Moment hierarchy for the spin-1/2 Heisenberg model on the bilayer ruby lattice, J = (1, 1, 1)

Spins 1/2 sit on the infinite bilayer ruby lattice. Its 2D cell has twelve sites (A1 to A12), and A4(0,1) is A4 shifted by (0,1) cells. Each cell's 30 bonds form three symmetry classes:
class 1, J₁ = 1: A1–A3, A1–A9, A2–A4, A2–A5, A3–A9, A4–A5, A6–A8, A6–A12, A7–A10, A7–A11, A8–A12, A10–A11 (in a layer, making triangles)
class 2, J₂ = 1: A1–A2, A1–A4(0,1), A2–A9(−1,0), A3–A4(1,0), A3–A5, A5–A9(0,−1), A6–A10(1,0), A6–A11, A7–A8, A7–A12(−1,0), A8–A10(0,1), A11–A12(0,−1) (in a layer, making hexagons)
class 3, J₃ = 1: A1–A8, A2–A7, A3–A6, A4–A10, A5–A11, A9–A12 (rungs, making dimers)
H = Σ J Sᵢ·Sⱼ counts each bond once, with ħ = 1. Bound the ground-state energy per site, e.

Bounds and proved ranges are rounded outwards (lower ends down, upper ends up), and a tiny safety margin can shift even round values. Gaps and percentages come from the printed numbers.

Let c₁, c₂, c₃ be the means of ⟨S·S⟩ over each class. Then e = c₁ + c₂ + 0.5 c₃. Adding angular momenta shows 2c₁ + 2c₂ + c₃ ≥ −7/4 on a five-arm star (A1, A2, A3, A8, A9, A4(0,1)). Multiplying by 0.5 gives e ≥ −0.8750.

Any state bounds e from above. These repeat a unit along the given cell vectors, perhaps with commuting or disjoint gates on top, so that interval arithmetic can evaluate them on the infinite lattice.
optimized unit | repeated by | e ≤
24 unentangled spins | (1,0) (1,−2) | −0.4583
24 spins with 60 commuting gates exp(−iθSᶻSᶻ), one a bond, in local axes | (1,0) (1,−2) | −0.6148
two 12-site clusters | (1,0) (1,−2) | −0.6027
two 12-site clusters joined by eight 3-site gates | (1,0) (1,−2) | −0.6489

The matrix ⟨P†Q⟩ over any list of operators is positive semidefinite in every state. A ground state averaged over symmetries keeps its energy, so entries can be equated under translations and 24 point operations, and many vanish or coincide by spin symmetries and time reversal. Optimizing over the remaining entries, or moments, is a semidefinite program, whose dual certificate is verified in interval arithmetic. The list is centred on A1, with 1 included, and reach is the sum of an operator's sites' distances from the centre, in bonds. For example, with A1, A3, A2 as sites 0 to 2, the matrix's real part, summed over components, includes
P \ Q | S₀ | S₁ | S₂ | iS₀×S₁ | iS₀×S₂
S₀ | 3/4 | c₁ | c₂ | −c₁ | −c₂
S₁ | c₁ | 3/4 | ⟨S₁·S₂⟩ | c₁ | 0
S₂ | c₂ | ⟨S₁·S₂⟩ | 3/4 | 0 | c₂
iS₀×S₁ | −c₁ | c₁ | 0 | 3/8 − (1/2)c₁ | (1/2)⟨S₁·S₂⟩
iS₀×S₂ | −c₂ | 0 | c₂ | (1/2)⟨S₁·S₂⟩ | 3/8 − (1/2)c₂

rung | operators added (how many) | moments | e ≥ | relative gap to −0.6489 | uncertified c₁, c₂, c₃ | seconds
1 | Sᵢ to reach 1 (6) | 8 | −1.5001 | 131% | −0.375, −0.750, −0.750 | <0.1
2 | Sᵢ to reach 3 (38) | 53 | −1.5001 | 131% | −0.375, −0.750, −0.750 | <0.1
3 | Sᵢ·Sⱼ on bonds to reach 4 (28) | 124 | −1.0103 | 56% | −0.241, −0.513, −0.512 | <0.1
4 | Sᵢ×Sⱼ on bonds to reach 6 (69) | 507 | −0.7363 | 13% | −0.202, −0.351, −0.366 | 0.3
5 | rank-2 SᵢSⱼ on bonds to reach 4 (28) | 507 | −0.7363 | 13% | −0.202, −0.351, −0.366 | 0.4
6 | products of spins two steps apart to reach 2 (63) | 1255 | −0.7274 | 12% | −0.199, −0.345, −0.365 | 2
7 | three-spin products to reach 2 (40) | 1372 | −0.7201 | 11% | −0.182, −0.351, −0.375 | 2
8 | Sᵢ to reach 4 (66); Sᵢ×Sⱼ on bonds to reach 8 (130); products of spins two steps apart to reach 3 (87); three-spin products to reach 4 (160) | 4290 | −0.7097 | 9.4% | −0.176, −0.346, −0.376 | 33
Rank 2 is the symmetric traceless part of the tensor product, and pairs two steps apart get all three products. Three-spin products live on connected triples, as Sᵢ(Sⱼ·Sₖ) and Sᵢ·(Sⱼ×Sₖ). The levels of a two-arm star require 2c₂ ≥ −1, but rungs 1, 2 and 3 have −1.500, −1.500 and −1.026. Rung 4 has −0.702.

Starting from rung 7's −0.7201, each group of operators is either dropped or extended by one shell, and the extensions' gains were used to choose rung 8:
operators | e ≥ if dropped | next reach (how many) | moments | e ≥ if extended
Sᵢ | −0.7400 | 4 (66) | 1804 | −0.7188
Sᵢ·Sⱼ on bonds | −0.7201 | 5 (62) | 1626 | −0.7200
Sᵢ×Sⱼ on bonds | −0.7384 | 7 (121) | 2071 | −0.7157
rank-2 SᵢSⱼ on bonds | −0.7201 | 5 (62) | 1626 | −0.7201
products of spins two steps apart | −0.7249 | 3 (87) | 1521 | −0.7196
three-spin products | −0.7274 | 3 (112) | 1623 | −0.7157
Dropping Sᵢ costs most, 0.0199 or 28% of that rung's gap. Adding Sᵢ·Sⱼ on bonds gained 0.4898 at first, but none of that is lost by dropping them now.

Rung 8 raises the −0.8750 worked out above to −0.7097, with a separate certificate that isn't printed. So −0.7097 ≤ e ≤ −0.6489, which is 0.1906 to 0.2514 below the unentangled state's −0.4583. Diagonalizing 12 sites with periods (1,0) (0,1) gives an uncertified −0.6092, which the upper bound rules out for the infinite lattice. Minimizing and maximizing a mean under rung 7 and e ≤ −0.6489 bounds it too.
symmetry-averaged mean | rung 8, uncertified | best trial state | proved range
c₁ | −0.176 | −0.149 | −0.246 to −0.057
c₂ | −0.346 | −0.311 | −0.445 to −0.173
c₃ | −0.376 | −0.377 | −0.603 to −0.100
S·S on A1–A6 (2 steps) | 0.114 | not run | −0.004 to 0.153
S·S on A1–A5 (2 steps) | 0.115 | not run | −0.025 to 0.208
S·S on A1–A11 (3 steps) | −0.106 | not run | −0.299 to 0.102
S·S on A1–A10 (3 steps) | −0.087 | not run | not run
S·S on A1–A11(1,0) (4 steps) | 0.160 | not run | not run

At other values of J₃, rung 7 and a state with commuting gates, its repeating unit and angles chosen afresh for each row, give these bounds, beside the rung's uncertified means:
J₃ | e ≥ | e ≤ | relative gap | c₁ | c₂ | c₃ | S·S on A1–A6
0.25 | −0.6143 | −0.5186 | 18% | −0.19 | −0.40 | −0.17 | 0.08
0.5 | −0.6411 | −0.5451 | 18% | −0.19 | −0.39 | −0.25 | 0.10
0.75 | −0.6768 | −0.5770 | 17% | −0.19 | −0.37 | −0.32 | 0.11
1.25 | −0.7702 | −0.6586 | 17% | −0.18 | −0.33 | −0.43 | 0.12
1.5 | −0.8265 | −0.7086 | 17% | −0.17 | −0.30 | −0.47 | 0.12
2 | −0.9550 | −0.8265 | 16% | −0.15 | −0.25 | −0.55 | 0.12